Three qubits on a triangle with antisymmetric exchange, and two modes with anisotropic and longitudinal coupling

With Pauli matrices X, Y, Z and untruncated oscillators a and b, in units of a's quantum,
H = 0.5(Z₁ + Z₂) + Z₃ − 0.5(X₁Z₂ − Z₁X₂ − X₁Z₃ + Z₁X₃ + X₂Z₃ − Z₂X₃) + a†a + b†b + [(0.2(X₁ + X₃) − 0.1i(Y₁ + Y₃) − 0.4X₂ + 0.2iY₂)a† + h.c.] + 0.4(Z₁ + Z₂ + Z₃)(b + b†).
Bound the ground energy E from below, by sums of squares and by constraints on the ground state's moments.

Bounds are rounded outwards (lower ones down, upper ones up). Gaps and percentages come from the printed numbers, unless stated otherwise.

H is real. A Ritz state with up to 16 quanta gives E ≤ −3.46229270, which is S ≈ 1.25 below the uncoupled level at −2.214. Dropping the squares A†A with A = 0.2(X₁ + X₃) − 0.1i(Y₁ + Y₃) − 0.4X₂ + 0.2iY₂ + a and A†A with A = 0.4(Z₁ + Z₂ + Z₃) + b leaves −0.78 + 0.46Z₁ + 0.34Z₂ + 0.96Z₃ + 0.16(X₁X₂ + X₂X₃) − 0.5(X₁Z₂ − Z₁X₂ − X₁Z₃ + Z₁X₃ + X₂Z₃ − Z₂X₃) + 0.04(Y₁Y₂ + Y₂Y₃) − 0.32(Z₁Z₂ + Z₁Z₃ + Z₂Z₃) − 0.08X₁X₃ − 0.02Y₁Y₃, so E ≥ −3.5145, a gap of 0.042 S.

Any other squares A†A may be dropped too, if what remains acts on the qubits alone. Letting A combine a, a†, b, b† and qubit operators of the same symmetry gives −3.4695, closing 86% of that gap. Further terms in A, the best pair first, with the runners-up in brackets:
iY₂a and iY₂a†: −3.4665, 92% closed (in their place, the pair with iY₂b would reach about −3.4665 and that with iY₂Z₃a −3.4666).
Z₂b and Z₂b†: −3.46287, 99% closed (in their place, the pair with Z₂Z₃b would reach about −3.46292 and that with Z₁Z₂b −3.46293).
Y₁Y₂b and Y₁Y₂b†: −3.46266, 99% closed (in their place, the pair with iX₁Y₂b would reach about −3.46266 and that with Y₁Y₂Z₃b −3.46266).

Allowing every A that is linear in the oscillators is the same as minimizing ⟨H⟩ over moments of degree 2 with all ⟨A†A⟩ ≥ 0, and gives −3.462333. An eigenstate also has ⟨[H, O]⟩ = 0, which that optimum violates. Of the most violated cases, these four gain most, with shares from unrounded bounds:
[H, Z₁Y₂Y₃b] = −0.4Y₂Y₃ − 0.4i(Z₁X₂Y₃ + Z₁Y₂X₃) − i(Y₂Z₃b − Z₂Y₃b) − iZ₁X₂Y₃b − 2iZ₁Y₂X₃b − Z₁Y₂Y₃b − 0.2(X₁Y₂Y₃ab − X₁Y₂Y₃a†b) − 0.4i(Y₁Y₂Y₃ab + Y₁Y₂Y₃a†b − Z₁Y₂Z₃ab − Z₁Y₂Z₃a†b) − 0.8i(Z₁Z₂Y₃ab + Z₁Z₂Y₃a†b + Z₁X₂Y₃b² + Z₁X₂Y₃b†b + Z₁Y₂X₃b² + Z₁Y₂X₃b†b) has the mean 0.0032. Imposed alone, it closes 3.6% of what is left.
[H, Y₂Y₃b] = −0.4i(X₂Y₃ + Y₂X₃) − 0.4Z₁Y₂Y₃ − iX₂Y₃b − 2iY₂X₃b − Y₂Y₃b + i(X₁X₂Y₃b − X₁Y₂X₃b − Z₁Y₂Z₃b + Z₁Z₂Y₃b) + 0.4i(Y₂Z₃ab + Y₂Z₃a†b) − 0.8i(Z₂Y₃ab + Z₂Y₃a†b + X₂Y₃b² + X₂Y₃b†b + Y₂X₃b² + Y₂X₃b†b) has the mean −0.0032. Imposed alone, it closes 3.5% of what is left.
[H, X₂X₃b] = 0.4i(X₂Y₃ + Y₂X₃) − 0.4Z₁X₂X₃ + i(Y₂b − Y₃b) − X₂X₃b + 2iX₂Y₃b + iY₂X₃b + i(X₁X₂Y₃b − X₁Y₂X₃b) + 0.2(X₂Z₃ab − X₂Z₃a†b) − 0.4(Z₂X₃ab − Z₂X₃a†b) + 0.8i(X₂Y₃b² + X₂Y₃b†b + Y₂X₃b² + Y₂X₃b†b) has the mean 0.0030. Imposed alone, it closes 3.4% of what is left.
[H, Z₁X₂X₃b] = −0.4X₂X₃ + 0.4i(Z₁X₂Y₃ + Z₁Y₂X₃) + i(Z₁Y₂b − Z₁Y₃b) − Z₁X₂X₃b + 2iZ₁X₂Y₃b + iZ₁Y₂X₃b − 0.2(X₁X₂X₃ab − X₁X₂X₃a†b − Z₁X₂Z₃ab + Z₁X₂Z₃a†b) − 0.4i(Y₁X₂X₃ab + Y₁X₂X₃a†b) − 0.4(Z₁Z₂X₃ab − Z₁Z₂X₃a†b) + 0.8i(Z₁X₂Y₃b² + Z₁X₂Y₃b†b + Z₁Y₂X₃b² + Z₁Y₂X₃b†b) has the mean −0.0030. Imposed alone, it closes 3.3% of what is left.
A ground state has ⟨O†[H, O]⟩ ≥ 0 as well, since O cannot lower its energy. The cases that limit the fourth moments are
O = a²: ⟨0.4(X₁a†²a + X₃a†²a) − 0.2i(Y₁a†²a + Y₃a†²a) − 0.8X₂a†²a + 0.4iY₂a†²a + 2a†²a²⟩ ≤ 0.
O = ab: ⟨0.4(Z₁a†b†a + Z₂a†b†a + Z₃a†b†a − X₂a†b†b) + 0.2(X₁a†b†b + X₃a†b†b) − 0.1i(Y₁a†b†b + Y₃a†b†b) + 0.2iY₂a†b†b + 2a†b†ab⟩ ≤ 0.
O = b²: ⟨0.8(Z₁b†²b + Z₂b†²b + Z₃b†²b) + 2b†²b²⟩ ≤ 0.

In the table O runs over the products whose commutator fits the degree, and ⟨Oᵢ†[H, Oⱼ]⟩ is a positive matrix. A row keeps the bound from a subset of its constraints if that came out higher.
constraints | moments | lower bound | gap/S | time
degree 2: squares | 491 | −3.462333 | 3.2e-5 | 0.3 s
and [H, O] | 491 | −3.462305 | 9.8e-6 | 0.3 s
and O†[H, O] | 491 | −3.462305 | 9.8e-6 | 0.8 s
degree 4: squares alone | 2263 | −3.462333 | 3.2e-5 | 20 s
and O†[H, O] for O = a², ab, b² | 2263 | −3.4622939 | 9.6e-7 | 20 s
and [H, O] | 2263 | −3.46229296 | 2.1e-7 | 20 s
and O†[H, O] | 2263 | −3.46229296* | 2.1e-7 | 200 s
*Proved, but the solver was too inaccurate to tell whether these constraints give more.
Squares of degree 4 alone gain nothing, as their quartic terms cannot cancel. The solver's residuals are bounded with the ground state's ‖aᵏψ‖ ≤ 1.2ᵏ and ‖bᵏψ‖ ≤ 1.2ᵏ, which follow from taking those powers for O. Maximizing ⟨H⟩ under the last row's constraints gives E ≤ −3.4607 with no trial state.

With ⟨H⟩ held below the Ritz bound, the sixth row encloses these moments of the equal mixture of ground states:
moment | first row's optimum (uncertified) | proved
⟨Z₁⟩ | −0.994 | [−0.9939, −0.9938]
⟨Z₂⟩ | −0.985 | [−0.9854, −0.9853]
⟨Z₃⟩ | −0.997 | [−0.9974, −0.9973]
⟨X₁Z₂⟩ | −0.018 | [−0.0178, −0.0177]
⟨Z₁X₂⟩ | 0.006 | [0.0057, 0.0058]
⟨X₁Z₃⟩ | −0.025 | [−0.0253, −0.0252]
⟨Z₁X₃⟩ | 0.011 | [0.0108, 0.0109]
⟨X₂Z₃⟩ | 0.013 | [0.0128, 0.0130]
⟨Z₂X₃⟩ | 0.005 | [0.0050, 0.0051]